# A lower bound from sets of anticommuting Pauli strings: one N–O σ bond and one lone pair of nitrous acid with its O1–N bond stretched to 1.85 Å

Nitrous acid (HNO₂, SMILES ON=O, with its heavy atoms numbered from the left), with its O1–N bond stretched from 1.33 to 1.85 Å. We keep 4 electrons in 3 localized RHF/def2-SVP orbitals, and freeze the other 20. Filled in the mean field: 1 = σ(O1–N), 2 = p(O1). Empty: 3 = σ*(O1–N). Only the repulsion integrals that round to at least 20 millihartree in size are kept, and the mean field of the others is included in h.

H = Σ h_pq E_pq + ½ Σ (pq|rs) (E_pq E_rs − δ_qr E_ps), where E_pq = a†_p↑ a_q↑ + a†_p↓ a_q↓. It is defined by these rounded integrals, in units of 5 millihartree, with h_pq = h_qp and (pq|rs) = (qp|rs) = (rs|pq). Any others are zero.
h11 = −447, h22 = −460, h33 = −334, h13 = −82
(11|11) = 118, (11|22) = 108, (11|33) = 108, (22|22) = 151, (22|33) = 90, (33|33) = 114
(12|12) = 6, (13|13) = 38
(11|13) = 12, (22|13) = 37, (33|13) = −7
(12|23) = 4

Proved bounds are rounded outwards, and the gaps between them come from the printed numbers. Means, estimates and other approximate numbers below are rounded one at a time, so a list of them can miss its exact total in the last digit, and one that shows as zero may just be small. The bounds and gains that are used to compare choices come from unrounded coefficients, so a proof with rounded ones can differ from them. Choices that are combined are tuned again together, so their gains do not simply add.

The aim is to bound the lowest energy E with two up and two down electrons from below, mainly by using which terms of H anticommute.

## Pauli strings

Give each spin orbital a qubit, and write a string as its 3 up qubits, a dot and its 3 down qubits. The Jordan–Wigner mapping turns an occupation into (1 − Z)/2, and a hop a†_p a_q + a†_q a_p into (XZ…ZX + YZ…ZY)/2, running from p to q. With fixed numbers of up and down electrons, exchanging X and Y in a half that has an even number of each, as all of ours do, leaves a string's mean unchanged, and so does exchanging the two halves, in a ground state that is even or odd under reversing all spins. So we may add up the coefficients of such equivalent strings, and later use whichever of them is convenient. Then E is the mean, in that ground state, of
−861.25 + 194 ZII·III + 189.5 IZI·III + 98 IIZ·III + 51 ZZI·III + 35 ZIZ·III + 29.5 ZII·ZII + 54 ZII·IZI + 54 ZII·IIZ + 45 IZZ·III + 37.75 IZI·IZI + 45 IZI·IIZ + 28.5 IIZ·IIZ − 33 XIX·III − 89 XZX·III − 12 XZX·ZII − 37 XZX·IZI + 7 XZX·IIZ + 6 XXI·XXI + 8 XXI·IXX + 38 XZX·XZX

Each string P has P² = 1, so 1 ± P = (1 ± P)²/2 is a square. Bounding every string by itself gives E ≥ −861.25 − 1091.25 = −1952.5.

## A trial state

H is small enough to diagonalize numerically, so we use the ground state and its energy to choose a short trial state, allowing up to nine configurations and 36 determinants in all. For an upper bound, mix these configurations, where |220⟩ means a†_1↑ a†_1↓ a†_2↑ a†_2↓ acting on the vacuum, and so on:
φ1 = |220⟩
φ2 = |022⟩
The determinant |220⟩ has the energy −2·447 − 2·460 + 118 + 151 + 4·108 − 2·6 = −1125. By the Slater–Condon rules, the lower triangle of ⟨φi|H + 1125|φj⟩ is
φ1: 0
φ2: 38, 162
Take ψ = 10 φ1 − 2 φ2. Then ⟨ψ|H + 1125|ψ⟩ = −872 and ⟨ψ|ψ⟩ = 104, so E ≤ −1125 − 872/104 ≤ −1133.38.

## Using the numbers of electrons

A term c P wastes |c| + c ⟨P⟩, which we work out, like the later slacks and sums of squares, from unrounded means. In ψ, the strings with only Z waste about 603.7, and the others waste 215.4. But the numbers of electrons are fixed, so
M↑ = 1 + ZII·III + IZI·III + IIZ·III
is zero. So we can add ½ (M B + B M) for any B, which is the product M B without the pairs of strings that anticommute. Each string in B adds its coefficient to all its products with a single Z, so it can reduce several of them at once. We can also subtract a product (1 ± P)(1 ± P′) of commuting strings, which is a square, and wastes little if one factor nearly vanishes in ψ. We let B have a constant, each single Z and each hop with a nonzero (pq|rr), and allow every product in which P and P′ are single Z, or are ZZ that share a Z. We expect good multiples to cancel the strings whose signs are wrong for ψ, and to leave large ones with the right sign, as the next step will need those. To find the multiples, we don't use ψ, but look ahead, and tune them for a high bound together with sets of anticommuting strings of any size, with a small penalty on the products. We keep those multiples throughout, though others may suit single strings or pairs better. With multiples that were tuned numerically, together with anticommuting sets, adding
M↑ (−102.25 − 26.25 ZII·III − 24.75 IZI·III − 2.75 IIZ·III − 34.5 III·ZII − 28.5 III·IZI − 16.75 III·IIZ + 39.75 XZX·III + 37 III·XZX)
and subtracting
9.25(1 + IZI·III)(1 + III·IZI) + 11.75(1 − IIZ·III)(1 − III·IIZ)
leaves the constant −1038.25 and these strings.

| string | coefficient | mean in ψ |
| --- | --- | --- |
| ZII·III | 31 | −0.92 |
| IZI·III | 15.5 | −1.00 |
| IIZ·III | −0.25 | 0.92 |
| ZIZ·III | 6 | −1.00 |
| ZII·ZII | −5 | 1.00 |
| ZII·IZI | −9 | 0.92 |
| ZII·IIZ | 2.75 | −1.00 |
| IZZ·III | 17.5 | −0.92 |
| IZI·IIZ | −0.25 | −0.92 |
| XIX·III | 6.75 | 0.00 |
| XZX·III | −12.25 | 0.00 |
| XZX·ZII | 25 | 0.00 |
| XZX·IIZ | 44 | 0.00 |
| XXI·XXI | 6 | 0.00 |
| XXI·IXX | 8 | 0.00 |
| XZX·XZX | 38 | −0.38 |

The products waste about 1.8. Now the strings with only Z waste about 4.9 and the others 125.4, and bounding each by itself gives E ≥ −1038.25 − 227.25 = −1265.5.

## Pairs of anticommuting strings

Two strings anticommute when the number of places at which they have different letters, neither of them I, is odd. If all the strings in A = Σ c P anticommute with each other, their cross terms cancel and A² = Σ c². So for any r ≥ √(Σ c²), r + A ≥ (r + A)²/2r ≥ 0, and the whole set costs r in place of Σ |c|. We take r to be that root, rounded up. A small term x that joins a large term z then adds only about x²/2z. So we expect a string whose mean is small to do best with a partner that is large and already has the right sign. A large string can be divided among several sets, and it is best divided in proportion to the sizes of its partners.

Searching numerically through the 65 inequivalent pairs for the best bound, and then dropping any that add little, gives these.

| set | r | slack in ψ |
| --- | --- | --- |
| 10 ZII·III − 10.05 XZX·III | 14.18 | 4.95 |
| 21 ZII·III + 21 XZX·IIZ | 29.7 | 10.32 |
| −9 ZII·IZI + 9 XZX·IIZ | 12.73 | 4.42 |
| −5 ZII·ZII + 5 IIZ·XZX | 7.08 | 2.08 |
| 6.75 XIX·III + 6.8 IIZ·XZX | 9.59 | 9.59 |
| −2.2 XZX·III + 2.2 IIZ·XZX | 3.12 | 3.12 |
| 6 ZIZ·III + 6 XXI·XXI | 8.49 | 2.49 |
| 15.5 IZI·III + 8 XXI·IYY | 17.45 | 1.95 |
| 17.5 IZZ·III + 15.6 XZX·XZX | 23.45 | 1.30 |
| 25 XZX·ZII + 22.4 XZX·XZX | 33.57 | 24.95 |

That leaves, outside any set,
−0.25 IIZ·III + 2.75 ZII·IIZ − 0.25 IZI·IIZ
whose sizes add up to 3.25, with a slack of about 0.50 in ψ.
Hence E ≥ −1038.25 − 14.18 − 29.7 − 12.73 − 7.08 − 9.59 − 3.12 − 8.49 − 17.45 − 23.45 − 33.57 − 3.25 = −1200.86.

## Larger sets

The same square shows that the means of anticommuting strings obey the uncertainty relation Σ ⟨P⟩² ≤ 1. The bound above, with its best shares, would be reached if each string had the mean −c/r of its set, or ±1 outside any set. A larger set can help only if those means break the relation. Repeat the numerical search, with sets of any size. Its result includes five larger sets. The table has the three with the largest r, and for comparison four random sets, cut to their three largest strings. The last column is what each would add alone to the pairs' bound (computed, not proved).

| source | strings | means that reach the bound | their sum of squares | the same sum in ψ | gain |
| --- | --- | --- | --- | --- | --- |
| the search | ZII·III, XZX·IIZ, XXI·XXI, YYI·IYY, XZX·YZY | −0.71, −0.71, −0.71, −0.46, −0.67 | 2.15 | 1.00 | 8.8 |
| the search | IZZ·III, XZX·ZII, YYI·XXI, XXI·IYY, XZX·XZX | −0.75, −0.75, −0.71, −0.46, −0.67 | 2.27 | 1.00 | 11.9 |
| the search | ZII·IIZ, XZX·III, IIZ·XZX, XXI·XXI | −1.00, 0.71, −0.71, −0.71 | 2.50 | 1.00 | 3.5 |
| random | ZII·III, XIX·III, YYI·IYY | −0.71, −0.71, −0.46 | 1.21 | 0.85 | 0.7 |
| random | ZII·IZI, XZX·III, IXX·XXI | 0.71, 0.71, −0.46 | 1.21 | 0.85 | 0.8 |
| random | ZII·XZX, XZX·XZX, IYY·XXI | −0.75, −0.67, −0.46 | 1.21 | 0.15 | 1.3 |
| random | IIZ·XZX, YYI·IXX, IYY·YYI | −0.71, −0.46, −0.46 | 0.92 | 0.00 | 0.0 |

In full, that search gives these sets.

| set | r | slack in ψ |
| --- | --- | --- |
| 2.75 ZII·IIZ − 12.25 XZX·III + 9.5 IIZ·XZX + 1.1 XXI·XXI | 15.79 | 13.04 |
| 17.5 IZZ·III + 16.5 XZX·ZII + 1.8 YYI·XXI + 2 XXI·IYY + 11.7 XZX·XZX | 26.89 | 6.24 |
| 31 ZII·III + 28.1 XZX·IIZ + 3.1 XXI·XXI + 3.4 YYI·IYY + 20.3 XZX·YZY | 46.74 | 10.32 |
| −9 ZII·IZI + 8.5 XZX·ZII + 6 XZX·XZX + IYY·XXI | 13.8 | 3.18 |
| −5 ZII·ZII + 6.75 XIX·III + 6.4 IIZ·XZX + 0.8 YYI·IXX + 0.8 IYY·YYI | 10.63 | 5.63 |

That leaves, outside any set,
15.5 IZI·III − 0.25 IIZ·III + 6 ZIZ·III − 0.25 IZI·IIZ
whose sizes add up to 22, with a slack of about 0.50 in ψ.
Hence E ≥ −1038.25 − 15.79 − 26.89 − 46.74 − 13.8 − 10.63 − 22 = −1174.1.

## Result

So −1174.10 ≤ E ≤ −1133.38 is proved for this Hamiltonian. The window is 40.72 wide (about 204 millihartree). Diagonalizing in floating point gives E ≈ −1133.77, which isn't part of the proof.